Using the spin of an open shell in a 2-RDM bound: 7 electrons in 6 orbitals of Sc(CO)₂ with its C4–O5 bond stretched to 1.30 Å

Sc(CO)₂, linear at the metal, with its C4–O5 bond stretched from 1.15 to 1.30 Å. It lies along z. Bond lengths in Å: Sc–C4 2.02. We keep 7 electrons in 6 localized ROHF/def2-SVP orbitals of the doublet, and freeze the other 42. Filled in the mean field: 1 = sp(O5), 2 = πy(C4–O5), 3 = πx(C4–O5). Half filled: 4 = dyz(Sc) − py(C4) + py(O5). Empty: 5 = πx*(C4–O5), 6 = dxz(Sc).

H = Σ h_pq E_pq + ½ Σ (pq|rs)(E_pq E_rs − δ_qr E_ps), where E_pq = a_p†a_q + b_p†b_q, and a and b annihilate up and down electrons. Our bounds are for this finite model, defined by these rounded integrals, with h_pq = h_qp, (pq|rs) = (qp|rs) = (rs|pq) and all others zero. All energies are in millihartree.
h11 = −4360, h22 = −3761, h33 = −3643, h44 = −2306, h55 = −2827, h66 = −1119, h24 = −555, h35 = 650, h36 = −146, h56 = 136
(11|11) = 879, (11|22) = 634, (11|33) = 598, (11|44) = 333, (11|55) = 448, (11|66) = 150, (22|22) = 633, (22|33) = 558, (22|44) = 379, (22|55) = 467, (22|66) = 178, (33|33) = 589, (33|44) = 361, (33|55) = 497, (33|66) = 185, (44|44) = 396, (44|55) = 414, (44|66) = 283, (55|55) = 559, (55|66) = 235, (66|66) = 576
(12|12) = 83, (13|13) = 74, (14|14) = 26, (15|15) = 43, (23|23) = 26, (24|24) = 91, (25|25) = 13, (34|34) = 8, (35|35) = 145, (36|36) = 4, (45|45) = 16, (46|46) = 4, (56|56) = 4
(11|24) = 170, (11|35) = −202, (11|36) = 32, (11|56) = −16, (22|24) = 118, (22|35) = −114, (22|36) = 27, (22|56) = −9, (33|24) = 86, (33|35) = −111, (33|36) = 29, (33|56) = −9, (44|24) = −25, (44|35) = 30, (44|36) = 5, (44|56) = 1, (55|35) = 23, (55|36) = 19, (66|24) = −36, (66|35) = 38, (66|36) = −19, (66|56) = 21
(12|14) = 45, (13|15) = −55, (13|16) = 5, (15|16) = −4, (23|25) = −10, (23|26) = 2, (23|34) = 7, (23|45) = −13, (23|46) = 1, (24|35) = −93, (24|36) = 9, (24|56) = −7, (25|26) = −1, (25|34) = −10, (25|45) = −2, (26|34) = 1, (26|45) = −1, (26|46) = −1, (34|45) = 4, (35|36) = −11, (35|56) = 10, (36|56) = −1, (45|46) = −1

How cheaply can we narrow the window on the energy E of the lowest doublet, and how much comes from its spin alone? The variational 2-RDM (two-electron reduced density matrix) lower bound, or bootstrap, is a semidefinite program. Its unknowns are the one- and two-body moments (expectation values), and it minimizes ⟨H⟩ under conditions that the true state meets. The moments that it finds, the minimizer, need not be those of any state. They can be taken real, and averaged over spin rotations and the changes of orbitals' signs that leave H unchanged. For an open shell, averaging over rotations makes the program smaller but the bound weaker. We start with the sum rules ⟨N⟩ = 7, ⟨E_pq N⟩ = 7⟨E_pq⟩ and ⟨S²⟩ = ¾, and with ⟨O†O⟩ ≥ 0 for every O that removes two electrons (the P condition), adds two (Q) or moves one (G). Our plan from the start is to take the state with Sz = S in place of the average over rotations. In the first step we compare that with some cheap conditions, and then we set a target for the gap. At each later step we try further conditions, going on to larger ones, up to a limit, if none gains much. We shortlist them by their results, and from that list keep the cheapest that meets the target, or else the cheapest that gains at least half as much as the best.

For orbital 1, say, α1 = a1†a1, β1 = b1†b1, α1′ = 1 − α1, n1 = E11, m1 = 2 − n1, q1 = n1 − 1, S1 is its spin, and z1 and s1 project on zero and single occupation. A configuration lists the number of electrons in each orbital. The upper bound comes from a trial state, here the lowest doublet eigenvector, at −14963.706. Its main configurations, with their weights rounded down, are 222100 93.8%, 220120 2.9%, 211210 1.9%, 221110 0.66%, 210220 0.23%, 220111 0.14%. Numbers are computed in floating point unless they are called proved. Proved bounds are rounded outwards. Unproved energies and gains can be off by 1 in their last digit, as we round them so that they add up. Working uses the printed numbers, an expectation value given without working uses the unrounded moments, and a 0 may be a small number rounded.

Step 1. P, Q and G give −14965.576, which leaves a gap of 1.870. We show a few of the moments, rounded, in units of 10⁻⁴. We mostly pick ones that differ a lot from the trial state's, or that a test below depends on.
moment | meaning | trial state | minimizer
n5 | electrons in πx*(C4–O5) | 926 | 1069
q4 | excess electrons in orbital 4 | 229 | 148
m2q4 | holes in πy(C4–O5) times excess electrons in orbital 4 | 229 | 243
S1·S4 | spin correlation of sp(O5) and orbital 4 | 0 | −3
S2·S3 | spin correlation of πy(C4–O5) and πx(C4–O5) | −33 | −86
E54² | a pair from orbital 4 to πx*(C4–O5) | −8 | −167
E52E43 | electrons from πy(C4–O5) to πx*(C4–O5) and from πx(C4–O5) to orbital 4 | −602 | −277
Against the trial state, the minimizer changes the terms of H that move no electrons by +4.05. Among the others, it saves most on moving two electrons from πy(C4–O5) and πx(C4–O5) to orbital 4 and πx*(C4–O5) (−3.03), then an electron from πy(C4–O5) to orbital 4 (−1.32).

In this step we search separately for inequalities that involve the total spin, and reserve up to two numbered tests for them, even if other kinds of test promise more. To find the other numbered tests, we scan thousands of simple inequalities and equations at the minimizer, and pick a few that it breaks, favouring short ones with a large estimated gain.

(1) While sp(O5) holds one electron, the other orbitals have spin 0 or 1, to make ½ in all. Then S1·S = ½(S² + S1² − (S − S1)²) is ¾ or −¼. So S1·S ≥ −¼ s1.
⟨S1·S⟩ = ⟨¾ s1 + S1·S2 + S1·S3 + S1·S4 + S1·S5 + S1·S6⟩ = ¾(0) + 0 + 0 + (−3) + 0 + 0 = −3
⟨¼ s1 + S1·S⟩ = ¼(0) + (−3) = −3, which is impossible. The trial state gives 0.

(2) An orbital that is empty or doubly occupied acts as a spin ½ (Anderson's pseudospin), which adding a pair flips. W = ¼[(n4 − 1)(n5 − 1) − (E45² + E54²)] is a product of the pseudospins of orbital 4 and πx*(C4–O5). It is ¼ or −¾ if neither is singly occupied, and otherwise 0. So W ≤ ¼(1 − s4).
⟨¼(1 − s4) − W⟩ = ⟨¼ + ¼ q4 − ¼ s4 − ¼ q4n5 + ½ E54²⟩ = 2500 + ¼(148) − ¼(9772) − ¼(186) + ½(−167) = −36, which is impossible. The trial state gives 52. Mixing in 36/88 ≈ 41% of the trial state would repair it, so alone it can close at most that much of the gap.

(3) X = m2 − q4, or 3 less the electrons in πy(C4–O5) and orbital 4, takes integer values, so X² ≥ X.
⟨X⟩ = ⟨m2 − q4⟩ = 276 − 148 = 128
⟨X²⟩ = ⟨1 + m2 + 2 z2 − s4 − 2 m2q4⟩ = 10000 + 276 + 2(11) − 9772 − 2(243) = 40
⟨½X(X − 1)⟩ = ½(40) − ½(128) = −44, which is impossible. The trial state gives 4.7.

Erdahl's T2 condition is ⟨O†O + OO†⟩ ≥ 0 for any sum O of products of a creator followed by two annihilators. The three-body terms cancel. T2′ extends T2 by letting each of its two squares add its own single annihilators, on any of the same orbitals, to O. Braces limit O to some orbitals. Three sets in braces give the orbitals for each of O's three factors. Doublet or quartet limits O to that spin. We can ask that a few orbitals have a positive reduced density matrix, with only the electron numbers and spins that the other orbitals can complete. Its higher moments are new unknowns, shared with any other condition on those orbitals.
A condition's cost is its number of Lagrange multipliers: one for an equation or inequality, and r(r + 1)/2 for each spin block with r rows, which makes 2034 for P, Q and G. Its least eigenvalue is that of its matrix at the current minimizer, in the moments' units, with a row for each distinct product of operators. Its gain is the rise in the bound when we add it and solve again. A density matrix has a row for each allowed state. Higher moments are chosen to make the least eigenvalue as large as possible, even where kept conditions share them.
Instead of averaging over rotations, we can take the member |ψ⟩ of the multiplet with Sz = S. Its up and down moments are then separate unknowns, the sum rules say that N↑ − 4, N↓ − 3 and S₊ = Σ a_p†b_p annihilate it, and each block has one change in Sz instead of one spin.
To search for good orbitals for a type of condition, we estimate the gains of many choices, solve with up to three of the most promising, and list the best. Other candidates may just take the orbitals of a numbered test. In all we solve with 12 conditions, and list 9.
condition | cost | least eigenvalue | gain
(3) alone | 1 | – | 0.093
(1) alone | 1 | – | 0.003
(2) alone | 1 | – | 0.033
(1) for every choice of orbitals | 6 | – | 0.003
density matrix of {4,5} | 15 | −18 | 0.033
T2′ on {2,4}†{3,5}{3,5} | 139 | −100 | 0.264
quartet T2 on {2,3,4,5} | 300 | −36 | 0.325
T2 on {2,3,5,6}†{3,4}{4,5} | 484 | −122 | 0.305
P, Q and G for Sz = S | 5772 | – | 1.516
Taking Sz = S gains most in this table, but we put a low cap on the others' cost. Adding all of T1 instead, as defined below, would gain 1.098 at a cost of 2695. As planned, we take Sz = S from now on, and the gap falls to 0.354. We set a target of 0.03.

Step 2.
moment | meaning | trial state | minimizer
s4 | orbital 4 singly occupied | 9765 | 9758
α2 − β2 | spin density of πy(C4–O5) | 226 | 232
α4 − β4 | spin density of orbital 4 | 9743 | 9735
S3·S5 | spin correlation of πx(C4–O5) and πx*(C4–O5) | −174 | −179
E42E53 | electrons from πy(C4–O5) to orbital 4 and from πx(C4–O5) to πx*(C4–O5) | 1834 | 1909

T1 is like T2, but for products of three annihilators. Spin-resolved P, Q and G count only the part of O|ψ⟩ whose spin equals its Sz = M ≥ 0. With O′ = [S₊, O] and O″ = [S₊, O′], its squared norm is ⟨O†O⟩ − ⟨O′†O′⟩/(2M + 2) + ⟨O″†O″⟩/(2(2M + 2)(2M + 3)). The quadrupole sum rules say that all two-body operators of spin 2 have zero expectation in a doublet.
We solve with 10 conditions, and list 7.
condition | cost | least eigenvalue | gain
quadrupole sum rules | 120 | – | 0.015
density matrix of {3,5,6} | 218 | – | 0.007
T2 on {3,5,6}†{3}{2,4} | 384 | −6.6 | 0.067
T1 on {2,5}{3,4,5}{3,4,5} | 400 | −5.6 | 0.030
spin-resolved P | 786 | −0.37 | 0.002
spin-resolved Q | 786 | −0.13 | 0.001
spin-resolved G | 3294 | −1.6 | 0.014
We keep T2 on {3,5,6}†{3}{2,4}, and the gap falls to 0.287.

Step 3. The unit is now 10⁻⁵.
moment | meaning | trial state | minimizer
n6 | electrons in dxz(Sc) | 254 | 301
α4 − β4 | spin density of orbital 4 | 97434 | 97308
α5 − β5 | spin density of πx*(C4–O5) | 857 | 939
S3·S4 | spin correlation of πx(C4–O5) and orbital 4 | −337 | −404
E42E53 | electrons from πy(C4–O5) to orbital 4 and from πx(C4–O5) to πx*(C4–O5) | 18337 | 18879

(4) In a doublet, the spins of πy(C4–O5) and πx*(C4–O5) are correlated equally along every axis, since S2·S5 − 3 S2z S5z has spin 2, which can't couple ½ to ½.
⟨S2·S5 − 3 S2z S5z⟩ = ⟨½ α2′α5 − ½ β2′α5 − ½ α2′β5 − a2†b5†b2a5 + ½ β2′β5⟩ = ½(63) − ½(1466) − ½(22) − (−171) + ½(1034) = −24.5, which is impossible.

We solve with 19 conditions, and list 12. From a long list like this one we also drop some at random, but never the best of all.
condition | cost | least eigenvalue | gain
T1 on {2,4,5} | 92 | −11 | 0.002
quadrupole sum rules | 120 | – | 0.023
density matrix of {2,3,4} | 218 | – | 0.008
T1 on {2,5}{3,4,5}{3,4,5} | 400 | −60 | 0.016
T1 on {2,3}{2,4}{3,4,5} | 400 | −66 | 0.016
spin-resolved P | 786 | −4.4 | 0.003
spin-resolved Q | 786 | −1.2 | 0.002
T2′ on {2,3,4}†{4}{2,3,4} | 798 | −2.7 | 0.001
density matrices of {1,3,6}, {2,3,4}, {2,4,5} and {3,5,6} | 872 | – | 0.023
T2′ on {2,3,4} | 1896 | −5.4 | 0.002
T1 on {2,3,4,5,6} | 2660 | −154 | 0.212
spin-resolved G | 3294 | −28 | 0.023
The last addition has raised the gain of the quadrupole sum rules from 0.015 to 0.023. We keep T1 on {2,3,4,5,6}, and the gap falls to 0.075.

Step 4.
moment | meaning | trial state | minimizer
s4 | orbital 4 singly occupied | 97652 | 97504
z1 | sp(O5) empty | 39 | 42
α4 − β4 | spin density of orbital 4 | 97434 | 97260
α5 − β5 | spin density of πx*(C4–O5) | 857 | 969
E42E53 | electrons from πy(C4–O5) to orbital 4 and from πx(C4–O5) to πx*(C4–O5) | 18337 | 18472
Against the trial state, the minimizer changes the terms of H that move no electrons by +0.395. Among the others, it saves most on moving two electrons from πy(C4–O5) and πx(C4–O5) to orbital 4 and πx*(C4–O5) (−0.231), then an electron from πx*(C4–O5) to dxz(Sc) (−0.142), then a pair from sp(O5) to πx*(C4–O5) (−0.080).

(5) X = α1′ + β4 − β1′ takes integer values, so X(X − 1) ≥ 0.
⟨½X(X − 1)⟩ = ⟨β1′ − α1′β1′ + α1′β4 − β1′β4⟩ = 43 − 42 + 7 − 16 = −8, which is impossible. The trial state gives 0.

(6) The spin of orbital 4 can couple to sp(O5) only while that holds one electron, and S1·S4 is −¾ in a singlet and ¼ in a triplet. So S1·S4 ≥ −¾ s1.
⟨¾ s1 + S1·S4⟩ = ¾(1) + (−3) = −2.25, which is impossible. The trial state gives 0.

We solve with 12 conditions, and list 10.
condition | cost | least eigenvalue | gain
(5) alone | 1 | – | 0.007
(6) alone | 1 | – | 0.003
(6) for every choice of orbitals | 30 | – | 0.003
quadrupole sum rules | 120 | – | 0.021
density matrix of {1,4,5} | 218 | – | 0.010
spin-resolved Q | 786 | −2.4 | 0.002
spin-resolved P | 786 | −2.8 | 0.001
density matrices of {1,2,4}, {1,3,4}, {1,4,5} and {1,4,6} | 872 | – | 0.017
T1 on {1,2}{1,3,5,6}{2,3,5,6} | 1812 | −9.4 | 0.004
spin-resolved G | 3294 | −9.0 | 0.009
We keep the quadrupole sum rules, and the gap falls to 0.054.

Step 5. The unit is now 10⁻⁶.
moment | meaning | trial state | minimizer
n6 | electrons in dxz(Sc) | 2543 | 3059
z1 | sp(O5) empty | 394 | 414
α4 − β4 | spin density of orbital 4 | 974336 | 973166
α5 − β5 | spin density of πx*(C4–O5) | 8573 | 9291
E42E53 | electrons from πy(C4–O5) to orbital 4 and from πx(C4–O5) to πx*(C4–O5) | 183373 | 184373

(7) W = 3 S1·S6 + 2 S1·S4 vanishes unless sp(O5) has an unpaired electron. If only orbital 6 has one too, W ≥ −9/4, and if only 4 has, W ≥ −3/2. If both have, W is 5/4 in the quartet and −5/4 ± ½√7 in the doublets. So, rounding down, W ≥ −(21/8) s1.
⟨(21/8) s1 + 3 S1·S6 + 2 S1·S4⟩ = (21/8)(1) + 3(−4) + 2(−8) ≈ −25.4, which is impossible. The trial state gives 0.

We solve with 16 conditions, and list 12.
condition | cost | least eigenvalue | gain
T2 on {1}†{1}{2,3,4} | 102 | −19 | 0.002
(7) for every choice of orbitals | 120 | – | 0.002
density matrix of {1,4,6} | 218 | – | 0.002
density matrix of {1,2,3} | 218 | – | 0.003
spin-resolved P | 786 | −7.5 | 0.000
spin-resolved Q | 786 | −17 | 0.003
density matrices of {1,2,4}, {1,3,4}, {1,4,5} and {1,4,6} | 872 | – | 0.009
T2′ on {1,3,4} | 1896 | −18 | 0.002
T1 on {1,2,3,5,6} | 2660 | −56 | 0.002
spin-resolved G | 3294 | −41 | 0.005
all of T1 | 8610 | −141 | 0.029
T2 on {1,2,3,4}†{1,2,4}{1,2,3,4,5} | 15852 | −25 | 0.002
We keep all of T1, and the gap falls to 0.025.

That meets the target. All three spin-resolved conditions and the quadrupole sum rules, in place of our additions, would leave 0.326. Leaving out each addition in turn would lose 0.001, 0.000, 0.013 and 0.029. So T1 on {2,3,4,5,6}, the costliest that the target can spare, could now be dropped, which would save 2660 and leave a gap of 0.025. For comparison, P, Q and G for Sz = S would leave 0.039 with all of T1 at a cost of 8610, or 0.000 with all of T2′ at a cost of 109632.

For the conditions that we kept, the Lagrange multipliers write H as a constant plus terms with nonnegative expectation values (a sum-of-squares certificate, too long to print). Rounding them and the trial state, checking in exact arithmetic and rounding the result outwards proves −14963.731 ≤ E ≤ −14963.705.
Evaluating the certificate in the trial state shows where the remaining gap is, rounded so as to add up: 0.001 in P, 0.002 in Q, 0.006 in G, 0.001 in T1 on {2,3,4,5,6} and 0.015 in all of T1. The other conditions have under 0.001 each.